An off-centre donor in a flat parabolic dot and a perpendicular magnetic field

The confinement has ω_x = 1 and ω_y = 1, and B = 1 lies along z. In effective atomic units and without spin, H = ½(p + A)² + ½(x − 2)² + ½y² − 1/r, with A = (−½y, ½x). Enclose E, the lowest level, in the 2D continuum.

Bounds, including intermediate ones, are rounded outwards (lower ones down, upper ones up). Gaps and percentages come from the printed numbers.

Expanded, H = H₀ − 1/r with H₀ = ½p² + 0.625r² − 2x + ½L_z + 2. Its normal modes have Ω⁴ − 3Ω² + 1 = 0, or Ω = 0.6180 and 1.618. So its spectrum starts at E₀ ≈ 1.118.

By the diamagnetic inequality, 0.47(p + A)² − 1/r ≥ −2/0.94. The rest of H is at least 0.246, so E ≥ −1.882. Giving 0.275p² to the attraction puts its level n = 1/2 at −2/0.55. Then H₀ − 0.275p² has Ω⁴ − 1.625Ω² + 25/256 = 0, or Ω = 0.25 and 1.25; and a classical minimum of −0.88, so it's at least −0.130. Together, E ≥ −3.767. From above, the trial function e^(−λr) with n, m = 1/2, 0 has ⟨H⟩ = 0.5λ² − 2λ + 2 + 0.9375/λ², and λ = 2.2 gives E ≤ 0.214.

To prove E ≥ ε, show that H − ε has no negative eigenvalue. For a share t of the kinetic energy, write H − ε = [t(p² + λ²)/2 − 1/r] + W. The bracket is diagonal in the Sturmians, which are Coulomb functions with the common exponent λ and ⟨1/r⟩ = 1. Its entries are tλn − 1, with n = radial nodes + |m| + ½, so only the first few are negative. If W ≥ 0, then W ≥ WP(PWP)⁻¹PW for any projector P (Aronszajn), and with P on a few Sturmians that leaves a finite matrix. For one function φ, with w = ⟨s, Wφ⟩ on each Sturmian s, the determinant changes sign, so that one negative eigenvalue is lifted, if ⟨φ, Wφ⟩ + Σw²/(tλn − 1) < 0. Sturmians left out of a table have w = 0.

Take t = 0.35, λ = 2.5 and ε = −0.55. Then H₀ − 0.175p² has Ω⁴ − 2.125Ω² + 81/256 = 0, or Ω = 0.401388 and 1.40139; and a classical minimum of −14/45, so it's at least 0.59027. That is at least ε + tλ²/2 = 0.54375, so W ≥ 0. For the single Sturmian φ with n, m = 1/2, 0, which L_z annihilates,
  Wφ = [0.8125/r − 0.575 + 0.625r² − 2x]φ.
The table has each operator's element between s and φ at λ = 1. By scaling, w is their sum with the weights −0.575/2.5 = −0.23, 0.625/2.5³ = 0.04 and −2/2.5² = −0.32, plus 0.8125 for s = φ.
s (n, m) | overlap | r² | x | w | tλn − 1 | w²/(tλn − 1)
1/2, 0 | 1/2 | 3/4 | 0 | 0.7275 | −0.5625 | −0.9409
3/2, 0 | −1/2 | −9/4 | 0 | 0.02500 | 0.3125 | 0.0020
3/2, 1 | 0 | 0 | 3√2/8 | −0.1697 | 0.3125 | 0.09215
3/2, −1 | 0 | 0 | 3√2/8 | −0.1697 | 0.3125 | 0.09215
5/2, 0 | 0 | 9/4 | 0 | 0.09000 | 1.1875 | 0.0068
5/2, 1 | 0 | 0 | −√6/8 | 0.09798 | 1.1875 | 0.008084
5/2, −1 | 0 | 0 | −√6/8 | 0.09798 | 1.1875 | 0.008084
7/2, 0 | 0 | −3/4 | 0 | −0.03000 | 2.0625 | 4.4e-4
The last column and ⟨φ, Wφ⟩ = 0.7275 add up to −0.0037 < 0. That lifts the bracket's only negative entry, so E ≥ −0.55.

A mixture φ = Σ c·s does better, at t = 0.23, λ = 3 and ε = −0.28. Then H₀ − 0.115p² has Ω⁴ − 2.425Ω² + 0.507656 = 0, or Ω = 0.481071 and 1.48107; and a classical minimum of −46/285, so it's at least 0.81966. That covers ε + tλ²/2 = 0.755. With ⟨X⟩ for ⟨s, Xφ⟩ at λ = 3,
  w = ⟨s, Wφ⟩ = 2.31·n·c − 2.22⟨1⟩ + 0.625⟨r²⟩ − 2⟨x⟩ + 0.5⟨L_z⟩.
s (n, m) | c | ⟨1⟩ | ⟨r²⟩ | ⟨x⟩ | ⟨L_z⟩ | w | tλn − 1 | w²/(tλn − 1)
1/2, 0 | 15 | 2.8333 | 0.58333 | 0.11785 | 0 | 11.164 | −0.655 | −190.28
3/2, 0 | −2 | −3.50000 | −1.97222 | −0.353553 | 0 | 0.31447 | 0.035 | 2.8255
3/2, 1 | 1 | 0.500000 | 0.277778 | 1.23744 | 0.500000 | 0.30373 | 0.035 | 2.6358
3/2, −1 | 1 | 0.500000 | 0.277778 | 1.23744 | −0.500000 | −0.19627 | 0.035 | 1.10
5/2, 0 | 0 | 0.666667 | 2.41667 | 0.353553 | 0 | −0.67669 | 0.725 | 0.632
5/2, 1 | 0 | −0.28868 | −0.48113 | −0.98660 | −0.28868 | 2.1690 | 0.725 | 6.4890
5/2, −1 | 0 | −0.28868 | −0.48113 | −0.98660 | 0.28868 | 2.4577 | 0.725 | 8.3314
5/2, 2 | 0 | 0 | 0 | 0.24056 | 0 | −0.48112 | 0.725 | 0.319
5/2, −2 | 0 | 0 | 0 | 0.24056 | 0 | −0.48112 | 0.725 | 0.319
7/2, 0 | 0 | 0 | −1.2500 | −0.11785 | 0 | −0.54555 | 1.415 | 0.210
7/2, 1 | 0 | 0 | 0.34021 | 0.19245 | 0 | −0.17227 | 1.415 | 0.0210
7/2, −1 | 0 | 0 | 0.34021 | 0.19245 | 0 | −0.17227 | 1.415 | 0.0210
7/2, 2 | 0 | 0 | 0 | −0.10758 | 0 | 0.21516 | 1.415 | 0.0327
7/2, −2 | 0 | 0 | 0 | −0.10758 | 0 | 0.21516 | 1.415 | 0.0327
9/2, 0 | 0 | 0 | 0.22222 | 0 | 0 | 0.13889 | 2.105 | 0.00916
9/2, 1 | 0 | 0 | −0.087841 | 0 | 0 | −0.054901 | 2.105 | 0.00143
9/2, −1 | 0 | 0 | −0.087841 | 0 | 0 | −0.054901 | 2.105 | 0.00143
Here Σ cw = 166.9 and the last column sums to −167.3. Their total is negative, so E ≥ −0.28.

Now P takes all Sturmians with n ≤ N. The upper bound is Rayleigh–Ritz's in the same shells, with its own λ, and both are checked in interval arithmetic.
N | functions | λ | t | lower | upper | gap/binding | seconds, given λ
1/2 | 1 | 2.6 | 0.33 | −0.55 | 0.22 | 0.67 | 0.03
3/2 | 4 | 2.1 | 0.33 | −0.138 | 0.010 | 0.13 | 0.03
5/2 | 9 | 2.5 | 0.26 | −0.065 | −0.021 | 0.038 | 0.03
9/2 | 25 | 3 | 0.2 | −0.0399 | −0.0357 | 0.0036 | 0.03
13/2 | 49 | 3 | 0.2 | −0.03802 | −0.03758 | 3.8e-4 | 0.03
19/2 | 100 | 4 | 0.126 | −0.0378128 | −0.0377969 | 1.4e-5 | 0.1
27/2 | 196 | 4 | 0.126 | −0.03780380 | −0.03780363 | 1.5e-7 | 0.5
With E₀ ≈ 1.118033989, the binding energy obeys 1.15583761 ≤ E₀ − E ≤ 1.15583779, and relative gaps use its lower end. The earlier lower bounds fall short of the best upper one by 160% (diamagnetic inequality), 323% (shared kinetic energy), 44% (one-function projection) and 21% (mixture). For a host like InAs (mass 0.023, permittivity 15) the energy unit is 2.78 meV, so this level lies about 3.21 meV below E₀ at 0.553 T.

Perturbation theory from −2 adds 143/64 at first order, and −0.06065 (|m| = 0) and −21/64 (|m| = 1) at second order. Its total, −0.154, is below the best lower bound by 10% of the binding energy.

Keeping only the lowest angular momenta, at N = 19/2 and the same λ, with t searched afresh:
max abs(m) | its weight in ψ at N = 27/2 (uncertified) | lower | upper
0 | 0.8697 | −0.64 | 0.21
1 | 0.1069 | −0.108 | 0.001
2 | 0.0179 | −0.0456 | −0.0281
3 | 0.0042 | −0.0390 | −0.0350
4 | 0.0010 | −0.03799 | −0.03701

The best Ritz function's moments (uncertified), with the first trial's in brackets, are ⟨1/r⟩ ≈ 3.48 (4.40), ⟨x²⟩ ≈ 0.461 (0.155), ⟨y²⟩ ≈ 0.185 (0.155), ⟨x⟩ ≈ 0.353 (0) and ⟨L_z⟩ ≈ −0.0920 (0).

Varying the offset, which leaves E₀ the same:
offset | binding at least | at most
0.2 | 2.8997 | 2.8999
1.2 | 2.2678 | 2.2681
2 | 1.1558 | 1.1559
2.6 | 0.4349 | 0.4350

The lowest level of H + gx is concave in g, and its slope is the mean ⟨x⟩. So the chords between lower bounds at ±g and E ≤ −0.03780363 enclose that mean.
g | lower at g | lower at −g | mean ≥ | ≤
0.6 | 0.10188796 | −0.69877000 | 0.23 | 1.11
0.06 | −0.01777200 | −0.06035397 | 0.333 | 0.376
0.006 | −0.03569780 | −0.03993489 | 0.3509 | 0.3553